# A lower bound from local energies: 4 electrons in 5 orbitals of [H₂B···H···CN]⁺ with H1 1.17 Å from B and 2.35 Å from C

The reacting complex [H₂B···H···CN]⁺, with H1 1.17 Å from B and 2.35 Å from C, in a straight line. Bond lengths in Å: C–N 1.14. We keep 4 electrons in 5 atom-centred combinations of RHF/cc-pVDZ orbitals, and freeze the other 16. They are 1 = s(H1), 2 = sp(B), 3 = sp(C), 4 = p(C), 5 = p(N). Only the Coulomb integrals (pp|qq) and the larger exchange integrals (pq|pq) are kept, and the mean field of the others is included in h.

H = Σ h_pq E_pq + ½ Σ (pq|rs) (E_pq E_rs − δ_qr E_ps), where E_pq = a†_p↑ a_q↑ + a†_p↓ a_q↓. It is defined by these rounded integrals, in units of 5 millihartree, with h_pq = h_qp and (pq|rs) = (qp|rs) = (rs|pq). Any others are zero.
h11 = −287, h22 = −226, h33 = −338, h44 = −330, h55 = −318, h12 = −76, h13 = −35, h23 = −4, h45 = −39
(11|11) = 162, (11|22) = 88, (11|33) = 57, (11|44) = 47, (11|55) = 34, (22|22) = 119, (22|33) = 38, (22|44) = 33, (22|55) = 25, (33|33) = 134, (33|44) = 114, (33|55) = 70, (44|44) = 130, (44|55) = 78, (55|55) = 154
(34|34) = 8

Proved bounds are rounded outwards, and the gaps between them come from the printed numbers. Means, estimates and other approximate numbers below are rounded one at a time, so a list of them can miss its exact total in the last digit, and one that shows as zero may just be small. The bounds and gains that are used to compare choices come from unrounded coefficients, so a proof with rounded ones can differ from them. Choices that are combined are tuned again together, so their gains do not simply add.

The aim is to bound the lowest energy E with two up and two down electrons from below, using only a guess at the sizes of the ground state's amplitudes.

## A trial state

For an upper bound use a Gutzwiller state ψ. Start from the determinant with these molecular orbitals, given as unnormalized combinations of orbitals 1 to 5:
two electrons in each of (20, 17, 12, 0, 0) and (0, 0, 0, 19, 20)
Expand it in occupations of the original orbitals, and multiply each term by g_p for every doubly occupied p, with g = (0.9, 0.8, 0.5, 0.65, 0.65).
Let z1 be the number of electrons in orbital 1 minus one, m1 its up electrons minus its down electrons, and so on. Summing exactly over the determinants of ψ gives, after rounding,
⟨z⟩ ≈ (−0.02, −0.32, −0.66, −0.03, 0.03)
⟨z²⟩ ≈ (0.44, 0.49, 0.68, 0.30, 0.30)
The off-diagonal elements of h contribute −237.175 to its energy and the rest of H −826.947, both rounded up, so E ≤ −1064.12.

## One square for each pair of determinants

Choose any positive number u_I for each determinant I. If H connects I and J by the element t, take the vector v = u_J |I⟩ ± u_I |J⟩, with the sign of t. The nonnegative operator |t| v v†/(u_I u_J) has that same element, and has |t| u_J/u_I and |t| u_I/u_J on its diagonal. Subtracting one of these for every such pair leaves a diagonal operator, with the values
e_I = H_II − Σ_J |H_IJ| u_J/u_I, summed over J ≠ I.
So E is at least the lowest of these local energies, which is Barta's inequality. The off-diagonal elements of H are the h_pq, for an electron that moves between p and q, and the exchange integrals (pq|pq), for two opposite spins that change places or a pair that moves. Measure the local energies from −881, the lowest H_II, and write a determinant by what each orbital holds.

Taking every u = 1 gives Gershgorin's bound.

The lowest local energies are those of these determinants, and of any with the same sum:
|↑↓↓0↑⟩: 24 − 2·76 − 2·35 − 39 = −237
|↑↓0↑↓⟩: 25 − 2·76 − 2·39 − 35 − 4 = −244
|200↑↓⟩: 61 − 2·76 − 2·39 − 2·35 = −239
So E ≥ −881 − 244 = −1125. The mean local energy, weighted by u², is about −91.96.
That mean is the energy of u itself when the signs are ignored, so no choice of u can give a bound above it.

## Improving the guess

Raising u for a determinant raises its own local energy and lowers its neighbours'. So u should grow where the local energy is lowest. Take u to be a product of factors g^f, like a Jastrow factor, where each f is a simple function of the occupations. These are the families to try:
- each orbital's charge: z1, z2, z3, z4, z5
- Gutzwiller factors: z1², z2², z3², z4², z5²
- spins across the strong hops: m1 m2, m1 m3, m4 m5
- charges across the strong hops: z1 z2, z1 z3, z4 z5
- both ends of a strong hop charged: z1² z2², z1² z3², z4² z5²
- other pairs of charges: z1 z4, z1 z5, z2 z3, z3 z4, z3 z5
- other coupled spins: m2 m3, m3 m4
A family is promising if it accounts for much of the variation in the local energy. So each round shows the share of its variance, weighted by u², that a least-squares fit gains from the family. But the bound depends only on the lowest local energies, so a family helps only if it tells those determinants from their neighbours. The last column is the lowest local energy with that family added, when all the g are tuned to make it highest (computed, not proved). We take the best by that column, for up to four rounds. After each choice we tune the g with a preference for values near 1, round them, and then adjust them in steps of 0.01 to raise the bound. That preference, as well as the rounding, can leave the bound below the value in the table.

## Round 1

| family | share of the variance | lowest local energy |
| --- | --- | --- |
| each orbital's charge | 6% | −234.1 |
| Gutzwiller factors | 22% | −217.9 |
| spins across the strong hops | 25% | −221.8 |
| charges across the strong hops | 33% | −224.8 |
| both ends of a strong hop charged | 10% | −221.0 |
| other pairs of charges | 33% | −244.0 |
| other coupled spins | 0% | −239.0 |

Take Gutzwiller factors. Tuning, rounding and adjusting the g gives
u = 0.92^(z1²) · 1.07^(z2²) · 1.08^(z3²) · 1.1^(z4²) · 0.63^(z5²)

The lowest local energies are those of these determinants, and of any with the same sum, where the ratios are shown rounded:
|↑↓↓↑0⟩: 77 − 152·0.98440 − 70·0.99360 − 39·1.74603 − 8·1.00000 ≈ −218.28
|↑↓020⟩: 86 − 152·0.9844 − 78·1.4430 − 35·0.8519 − 8·1.0000 − 4·0.9907 ≈ −217.96
|20020⟩: 127 − 152·1.01585 − 78·1.44300 − 70·1.00644 − 8·1.00000 ≈ −218.41
So E ≥ −881 − 218.42 = −1099.42. The mean local energy, weighted by u², is about −100.04.

## Round 2

| family | share of the variance | lowest local energy |
| --- | --- | --- |
| each orbital's charge | 6% | −198.1 |
| spins across the strong hops | 19% | −209.8 |
| charges across the strong hops | 46% | −192.4 |
| both ends of a strong hop charged | 3% | −209.8 |
| other pairs of charges | 27% | −195.3 |
| other coupled spins | 1% | −209.8 |

Take charges across the strong hops. Tuning, rounding and adjusting the g gives
u = 0.6^(z1²) · 0.72^(z2²) · 0.93^(z3²) · 0.87^(z4²) · 0.85^(z5²) · 0.5^(z1 z2) · 0.81^(z1 z3) · 0.98^(z4 z5)

The lowest local energies are those of these determinants, and of any with the same sum, where the ratios are shown rounded:
|↑↓↓0↑⟩: 24 − 152·0.8640 − 70·0.6889 − 39·0.9770 ≈ −193.65
|↑↓0↑↓⟩: 25 − 76·1.0667 − 78·0.7546 − 76·0.6998 − 35·0.6452 − 4·0.7742 ≈ −193.79
|00202⟩: 137 − 70·2.9032 − 78·1.3252 − 8·2.4194 − 8·0.6301 ≈ −193.99
So E ≥ −881 − 193.99 = −1074.99. The mean local energy, weighted by u², is about −122.06.

## Round 3

| family | share of the variance | lowest local energy |
| --- | --- | --- |
| each orbital's charge | 18% | −190.1 |
| spins across the strong hops | 37% | −192.4 |
| both ends of a strong hop charged | 3% | −192.4 |
| other pairs of charges | 19% | −190.7 |
| other coupled spins | 3% | −192.4 |

Take each orbital's charge. Tuning, rounding and adjusting the g gives
u = 0.63^(z1²) · 0.77^(z2²) · 0.88^(z3²) · 0.85^(z4²) · 0.56^(z5²) · 0.56^(z1 z2) · 0.79^(z1 z3) · 0.65^(z4 z5) · 0.89^(z1) · 0.93^(z2) · 0.78^(z3) · 1.18^(z4) · 1.29^(z5)

The lowest local energies are those of these determinants, and of any with the same sum, where the ratios are shown rounded:
|↑↓0↑↓⟩: 25 − 76·1.04936 − 76·0.71509 − 39·0.80057 − 39·0.66986 − 35·0.62743 − 4·0.73387 ≈ −191.34
|↑0↓02⟩: 39 − 78·1.2491 − 76·0.8550 − 35·1.4299 − 35·0.3444 − 4·1.3626 ≈ −190.96
|↑↓020⟩: 86 − 78·1.4928 − 76·1.0494 − 76·0.7151 − 35·0.6274 − 4·0.7339 − 8·0.1846 ≈ −190.91
So E ≥ −881 − 191.35 = −1072.35. The mean local energy, weighted by u², is about −135.93.

## Round 4

| family | share of the variance | lowest local energy |
| --- | --- | --- |
| spins across the strong hops | 49% | −190.1 |
| both ends of a strong hop charged | 1% | −190.1 |
| other pairs of charges | 1% | −184.9 |
| other coupled spins | 2% | −190.1 |

Take other pairs of charges. Tuning, rounding and adjusting the g gives
u = 0.79^(z1²) · 0.83^(z2²) · 0.95^(z3²) · 0.82^(z4²) · 0.64^(z5²) · 0.77^(z1 z2) · 1.12^(z1 z3) · 0.77^(z4 z5) · 0.99^(z1) · 0.89^(z2) · 0.74^(z3) · 1.14^(z4) · 1.33^(z5) · 1.2^(z1 z4) · 1.23^(z1 z5) · 1.24^(z2 z3) · 0.93^(z3 z4) · 1.08^(z3 z5)

The lowest local energies are those of these determinants, and of any with the same sum, where the ratios are shown rounded:
|↑0↓↑↓⟩: 8 − 76·0.8557 − 35·1.4437 − 39·0.7952 − 39·0.5842 − 35·0.3110 − 8·1.0000 − 4·1.3766 ≈ −185.75
|020↑↓⟩: 94 − 152·1.4462 − 39·0.6954 − 39·0.6680 − 8·0.8989 ≈ −186.19
|02020⟩: 150 − 152·1.411 − 78·1.438 − 8·0.774 − 8·0.378 ≈ −185.85
So E ≥ −881 − 186.19 = −1067.19. The mean local energy, weighted by u², is about −128.90.

## Where the slack is

The bound is about 3.07 below the upper bound. In ψ the squares account for 1.47 of that, and local energies above the lowest for 1.60. A perfect u would give about −1064.64 (computed, not proved), which is the lowest energy if every off-diagonal element of H is made negative. That is E itself, to these digits, so the fermions' signs cost nothing here.

## Result

So −1067.19 ≤ E ≤ −1064.12 is proved for this Hamiltonian. The window is 3.07 wide (about 15 millihartree). Diagonalizing in floating point gives E ≈ −1064.64, which isn't part of the proof.

# The same method for 4 electrons in 5 orbitals of [H₂B···H···CN]⁺ with H1 1.56 Å from B and 1.18 Å from C

The reacting complex [H₂B···H···CN]⁺, with H1 1.56 Å from B and 1.18 Å from C, in a straight line. Bond lengths in Å: C–N 1.14. We keep 4 electrons in 5 atom-centred combinations of RHF/cc-pVDZ orbitals, and freeze the other 16. They are 1 = s(H1), 2 = sp(C→H1), 3 = p(C), 4 = p(N), 5 = sp(B). Only the Coulomb integrals (pp|qq) and the larger exchange integrals (pq|pq) are kept, and the mean field of the others is included in h.

H = Σ h_pq E_pq + ½ Σ (pq|rs) (E_pq E_rs − δ_qr E_ps), where E_pq = a†_p↑ a_q↑ + a†_p↓ a_q↓. It is defined by these rounded integrals, in units of 5 millihartree, with h_pq = h_qp and (pq|rs) = (qp|rs) = (rs|pq). Any others are zero.
h11 = −363, h22 = −442, h33 = −390, h44 = −323, h55 = −238, h12 = −84, h15 = −52, h25 = 6, h34 = −40
(11|11) = 181, (11|22) = 104, (11|33) = 76, (11|44) = 45, (11|55) = 77, (22|22) = 168, (22|33) = 126, (22|44) = 67, (22|55) = 49, (33|33) = 127, (33|44) = 77, (33|55) = 41, (44|44) = 153, (44|55) = 29, (55|55) = 111
(23|23) = 16

The aim is to bound the lowest energy E with two up and two down electrons from below, using only a guess at the sizes of the ground state's amplitudes.

## A trial state

For an upper bound use a Gutzwiller state ψ. Start from the determinant with these molecular orbitals, given as unnormalized combinations of orbitals 1 to 5:
two electrons in each of (17, 20, 0, 0, 7) and (0, 0, 1, 1, 0)
Expand it in occupations of the original orbitals, and multiply each term by g_p for every doubly occupied p, with g = (1, 0.65, 0.7, 0.7, 0.65).
Summing exactly over the determinants of ψ gives, after rounding,
⟨z⟩ ≈ (−0.05, −0.10, 0.00, 0.00, −0.85)
⟨z²⟩ ≈ (0.42, 0.40, 0.33, 0.33, 0.85)
The off-diagonal elements of h contribute −261.937125 to its energy and the rest of H −979.962875, both rounded up, so E ≤ −1241.90.

## One square for each pair of determinants

The off-diagonal elements of H are the h_pq, for an electron that moves between p and q, and the exchange integrals (pq|pq), for two opposite spins that change places or a pair that moves. Measure the local energies from −1039, the lowest H_II, and write a determinant by what each orbital holds.

Taking every u = 1 gives Gershgorin's bound.

The lowest local energies are those of these determinants, and of any with the same sum:
|↑↓↓↑0⟩: 0 − 2·84 − 2·40 − 52 − 6 = −306
|↑↓↑↓0⟩: 16 − 2·84 − 2·40 − 52 − 16 − 6 = −306
|↑↓0↑↓⟩: 44 − 2·84 − 2·52 − 40 = −268
So E ≥ −1039 − 306 = −1345. The mean local energy, weighted by u², is about −115.44.

## Improving the guess

Take u to be a product of factors g^f, like a Jastrow factor, where each f is a simple function of the occupations. These are the families to try:
- each orbital's charge: z1, z2, z3, z4, z5
- Gutzwiller factors: z1², z2², z3², z4², z5²
- spins across the strong hops: m1 m2, m1 m5, m3 m4
- charges across the strong hops: z1 z2, z1 z5, z3 z4
- both ends of a strong hop charged: z1² z2², z1² z5², z3² z4²
- other pairs of charges: z1 z3, z1 z4, z2 z3, z2 z4, z2 z5
- other coupled spins: m2 m3, m2 m5
The last column is the lowest local energy with that family added, when all the g are tuned to make it highest (computed, not proved).

## Round 1

| family | share of the variance | lowest local energy |
| --- | --- | --- |
| each orbital's charge | 21% | −281.0 |
| Gutzwiller factors | 20% | −264.2 |
| spins across the strong hops | 28% | −267.7 |
| charges across the strong hops | 26% | −272.2 |
| both ends of a strong hop charged | 8% | −272.8 |
| other pairs of charges | 37% | −306.0 |
| other coupled spins | 1% | −290.2 |

Take Gutzwiller factors. Tuning, rounding and adjusting the g gives
u = 0.98^(z1²) · 0.96^(z2²) · 0.99^(z3²) · 0.69^(z4²) · 1.1^(z5²)

The lowest local energies are those of these determinants, and of any with the same sum, where the ratios are shown rounded:
|↑↓↑↓0⟩: 16 − 168·0.9408 − 80·0.6831 − 52·0.8909 − 16·1.0000 − 6·0.8727 ≈ −264.27
|020↑↓⟩: 23 − 168·1.06293 − 52·1.12245 − 40·0.69697 − 16·1.00000 − 6·1.14583 ≈ −264.69
|↑↓↑0↓⟩: 79 − 168·0.9408 − 104·1.0780 − 40·1.4348 − 16·1.0000 ≈ −264.56
So E ≥ −1039 − 264.7 = −1303.7. The mean local energy, weighted by u², is about −123.77.

## Round 2

| family | share of the variance | lowest local energy |
| --- | --- | --- |
| each orbital's charge | 25% | −252.3 |
| spins across the strong hops | 23% | −250.8 |
| charges across the strong hops | 42% | −239.8 |
| both ends of a strong hop charged | 5% | −243.2 |
| other pairs of charges | 26% | −235.8 |
| other coupled spins | 3% | −256.1 |

Take other pairs of charges. Tuning, rounding and adjusting the g gives
u = 0.82^(z1²) · 1.01^(z2²) · 0.95^(z3²) · 0.74^(z4²) · 1.2^(z5²) · 1.28^(z1 z3) · 1.32^(z1 z4) · 1.11^(z2 z4) · 1.11^(z2 z5)

The lowest local energies are those of these determinants, and of any with the same sum, where the ratios are shown rounded:
|↑↓↓↑0⟩: 0 − 84·0.9193 − 84·0.7461 − 80·0.7030 − 52·0.6833 − 6·0.8417 ≈ −236.72
|↑↓↑↓0⟩: 16 − 84·0.9193 − 84·0.7461 − 80·0.7030 − 52·0.6833 − 16·1.0000 − 6·0.8417 ≈ −236.72
|02020⟩: 98 − 168·1.245 − 80·1.322 − 12·0.825 − 16·0.610 ≈ −236.58
So E ≥ −1039 − 236.72 = −1275.72. The mean local energy, weighted by u², is about −130.46.

## Round 3

| family | share of the variance | lowest local energy |
| --- | --- | --- |
| each orbital's charge | 54% | −218.6 |
| spins across the strong hops | 28% | −227.4 |
| charges across the strong hops | 54% | −219.0 |
| both ends of a strong hop charged | 11% | −227.4 |
| other coupled spins | 5% | −228.4 |

Take each orbital's charge. Tuning, rounding and adjusting the g gives
u = 0.91^(z1²) · 0.88^(z2²) · 0.94^(z3²) · 0.74^(z4²) · 0.91^(z5²) · 1.67^(z1 z3) · 1.86^(z1 z4) · 1.38^(z2 z3) · 1.64^(z2 z4) · 1.16^(z2 z5) · 1.05^(z1) · 1.21^(z2) · 1.21^(z3) · 1.19^(z4) · 0.54^(z5)

The lowest local energies are those of these determinants, and of any with the same sum, where the ratios are shown rounded:
|0↑↑↓↓⟩: 19 − 52·1.9444 − 84·0.8392 − 40·0.7878 − 40·0.6142 − 6·1.5469 − 6·0.3081 ≈ −219.81
|20↑↓0⟩: 100 − 168·1.24055 − 104·0.53538 − 40·0.75469 − 40·0.64114 ≈ −219.93
|20200⟩: 145 − 168·1.1626 − 80·1.3251 − 104·0.5963 − 16·0.0991 ≈ −219.93
So E ≥ −1039 − 219.93 = −1258.93. The mean local energy, weighted by u², is about −163.64.

## Round 4

| family | share of the variance | lowest local energy |
| --- | --- | --- |
| spins across the strong hops | 55% | −218.4 |
| charges across the strong hops | 0% | −218.6 |
| both ends of a strong hop charged | 3% | −218.4 |
| other coupled spins | 10% | −218.6 |

None of these beats the previous table's best by more than 2 millihartree, so stop.

## Where the slack is

The bound is about 17.03 below the upper bound. In ψ the squares account for 13.91 of that, and local energies above the lowest for 3.12. A perfect u would give about −1252.74 (computed, not proved), which is the lowest energy if every off-diagonal element of H is made negative. The rest of the way to E is the price of ignoring the signs, which can't all be favourable around every loop of moves.

## Result

So −1258.93 ≤ E ≤ −1241.90 is proved for this Hamiltonian. The window is 17.03 wide (about 85 millihartree). Diagonalizing in floating point gives E ≈ −1242.92, which isn't part of the proof.

# The same method for 4 electrons in 5 orbitals of [H₂B···H···CN]⁺ with H1 2.46 Å from B and 1.07 Å from C

The reacting complex [H₂B···H···CN]⁺, with H1 2.46 Å from B and 1.07 Å from C, in a straight line. It lies in the yz plane. Bond lengths in Å: C–N 1.14. We keep 4 electrons in 5 atom-centred combinations of RHF/cc-pVDZ orbitals, and freeze the other 16. They are 1 = s(H1), 2 = sp(C→H1), 3 = py(C), 4 = py(N), 5 = pz(B). Only the Coulomb integrals (pp|qq) and the larger exchange integrals (pq|pq) are kept, and the mean field of the others is included in h.

H = Σ h_pq E_pq + ½ Σ (pq|rs) (E_pq E_rs − δ_qr E_ps), where E_pq = a†_p↑ a_q↑ + a†_p↓ a_q↓. It is defined by these rounded integrals, in units of 5 millihartree, with h_pq = h_qp and (pq|rs) = (qp|rs) = (rs|pq). Any others are zero.
h11 = −349, h22 = −444, h33 = −389, h44 = −318, h55 = −196, h12 = −91, h15 = 18, h25 = −6, h34 = −40
(11|11) = 167, (11|22) = 105, (11|33) = 77, (11|44) = 45, (11|55) = 53, (22|22) = 172, (22|33) = 127, (22|44) = 67, (22|55) = 37, (33|33) = 125, (33|44) = 77, (33|55) = 33, (44|44) = 152, (44|55) = 24, (55|55) = 104
(23|23) = 16

The aim is to bound the lowest energy E with two up and two down electrons from below, using only a guess at the sizes of the ground state's amplitudes.

## A trial state

For an upper bound use a Gutzwiller state ψ. Start from the determinant with these molecular orbitals, given as unnormalized combinations of orbitals 1 to 5:
two electrons in each of (15, 20, 0, 0, −2) and (0, 0, 1, 1, 0)
Expand it in occupations of the original orbitals, and multiply each term by g_p for every doubly occupied p, with g = (1, 0.7, 0.7, 0.7, 0.8).
Summing exactly over the determinants of ψ gives, after rounding,
⟨z⟩ ≈ (−0.10, 0.08, 0.00, 0.00, −0.98)
⟨z²⟩ ≈ (0.42, 0.42, 0.33, 0.33, 0.98)
The off-diagonal elements of h contribute −254.93 to its energy and the rest of H −965.20, both rounded up, so E ≤ −1220.13.

## One square for each pair of determinants

The off-diagonal elements of H are the h_pq, for an electron that moves between p and q, and the exchange integrals (pq|pq), for two opposite spins that change places or a pair that moves. Measure the local energies from −1018, the lowest H_II, and write a determinant by what each orbital holds.

Taking every u = 1 gives Gershgorin's bound.

The lowest local energies are those of these determinants, and of any with the same sum:
|↑↓↓↑0⟩: 0 − 2·91 − 2·40 − 18 − 6 = −286
|↑↓↑↓0⟩: 16 − 2·91 − 2·40 − 18 − 16 − 6 = −286
|020↑↓⟩: 20 − 2·91 − 40 − 18 − 16 − 6 = −242
So E ≥ −1018 − 286 = −1304. The mean local energy, weighted by u², is about −83.16.

## Improving the guess

Take u to be a product of factors g^f, like a Jastrow factor, where each f is a simple function of the occupations. These are the families to try:
- each orbital's charge: z1, z2, z3, z4, z5
- Gutzwiller factors: z1², z2², z3², z4², z5²
- spins across the strong hops: m1 m2, m3 m4
- charges across the strong hops: z1 z2, z3 z4
- both ends of a strong hop charged: z1² z2², z3² z4²
- other pairs of charges: z1 z3, z1 z4, z1 z5, z2 z3, z2 z4
- other coupled spins: m1 m5, m2 m3, m2 m5
The last column is the lowest local energy with that family added, when all the g are tuned to make it highest (computed, not proved).

## Round 1

| family | share of the variance | lowest local energy |
| --- | --- | --- |
| each orbital's charge | 32% | −268.2 |
| Gutzwiller factors | 19% | −244.4 |
| spins across the strong hops | 25% | −250.8 |
| charges across the strong hops | 30% | −256.4 |
| both ends of a strong hop charged | 5% | −251.8 |
| other pairs of charges | 30% | −286.0 |
| other coupled spins | 1% | −273.0 |

Take Gutzwiller factors. Tuning, rounding and adjusting the g gives
u = 0.88^(z1²) · 1.09^(z2²) · 1.16^(z3²) · 0.59^(z4²) · 1.47^(z5²)

The lowest local energies are those of these determinants, and of any with the same sum, where the ratios are shown rounded:
|↑↓↓↑0⟩: 0 − 182·0.9592 − 80·0.6844 − 18·0.5986 − 6·0.7415 ≈ −244.55
|↑↓↑↓0⟩: 16 − 182·0.9592 − 80·0.6844 − 16·1.0000 − 18·0.5986 − 6·0.7415 ≈ −244.55
|02↑0↓⟩: 62 − 182·1.04254 − 40·1.96610 − 18·1.67045 − 6·1.34862 ≈ −244.55
So E ≥ −1018 − 244.56 = −1262.56. The mean local energy, weighted by u², is about −81.05.

## Round 2

| family | share of the variance | lowest local energy |
| --- | --- | --- |
| each orbital's charge | 42% | −231.2 |
| spins across the strong hops | 16% | −239.3 |
| charges across the strong hops | 39% | −231.2 |
| both ends of a strong hop charged | 4% | −235.2 |
| other pairs of charges | 23% | −217.6 |
| other coupled spins | 3% | −239.6 |

Take other pairs of charges. Tuning, rounding and adjusting the g gives
u = 0.86^(z1²) · 0.97^(z2²) · 0.95^(z3²) · 0.73^(z4²) · 2.06^(z5²) · 1.55^(z1 z3) · 1.63^(z1 z4) · 1.1^(z1 z5) · 1.13^(z2 z3) · 1.27^(z2 z4)

The lowest local energies are those of these determinants, and of any with the same sum, where the ratios are shown rounded:
|↑↓↓↑0⟩: 0 − 91·0.91762 − 91·0.75836 − 80·0.69350 − 18·0.41748 − 6·0.47087 ≈ −218.33
|↑↓↑↓0⟩: 16 − 91·0.91762 − 91·0.75836 − 80·0.69350 − 16·1.00000 − 18·0.41748 − 6·0.47087 ≈ −218.33
|0↑20↓⟩: 66 − 80·1.3712 − 91·1.2054 − 18·2.2778 − 6·2.0416 − 6·1.9557 ≈ −218.37
So E ≥ −1018 − 218.38 = −1236.38. The mean local energy, weighted by u², is about −80.33.

## Round 3

| family | share of the variance | lowest local energy |
| --- | --- | --- |
| each orbital's charge | 46% | −211.2 |
| spins across the strong hops | 19% | −214.3 |
| charges across the strong hops | 46% | −211.3 |
| both ends of a strong hop charged | 11% | −213.8 |
| other coupled spins | 4% | −214.5 |

Take each orbital's charge. Tuning, rounding and adjusting the g gives
u = 0.98^(z1²) · 0.84^(z2²) · 0.9^(z3²) · 0.77^(z4²) · 1.4^(z5²) · 1.78^(z1 z3) · 2.06^(z1 z4) · 1.05^(z1 z5) · 1.28^(z2 z3) · 1.58^(z2 z4) · 1.25^(z1) · 1.33^(z2) · 1.2^(z3) · 1.19^(z4) · 0.42^(z5)

The lowest local energies are those of these determinants, and of any with the same sum, where the ratios are shown rounded:
|020↑↓⟩: 20 − 182·0.8210 − 18·2.3886 − 40·0.8089 − 16·0.2569 − 6·0.6416 ≈ −212.73
|02020⟩: 86 − 182·1.01945 − 80·1.36427 − 12·0.20718 − 16·0.10292 ≈ −212.81
|20020⟩: 183 − 182·1.44752 − 80·1.55203 − 36·0.22219 ≈ −212.61
So E ≥ −1018 − 212.82 = −1230.82. The mean local energy, weighted by u², is about −151.46.

## Round 4

| family | share of the variance | lowest local energy |
| --- | --- | --- |
| spins across the strong hops | 55% | −211.2 |
| charges across the strong hops | 0% | −211.2 |
| both ends of a strong hop charged | 1% | −211.2 |
| other coupled spins | 13% | −211.2 |

None of these beats the previous table's best by more than 2 millihartree, so stop.

## Where the slack is

The bound is about 10.69 below the upper bound. In ψ the squares account for 7.78 of that, and local energies above the lowest for 2.91. A perfect u would give about −1224.76 (computed, not proved), which is the lowest energy if every off-diagonal element of H is made negative. The rest of the way to E is the price of ignoring the signs, which can't all be favourable around every loop of moves.

## Result

So −1230.82 ≤ E ≤ −1220.13 is proved for this Hamiltonian. The window is 10.69 wide (about 53 millihartree). Diagonalizing in floating point gives E ≈ −1220.79, which isn't part of the proof.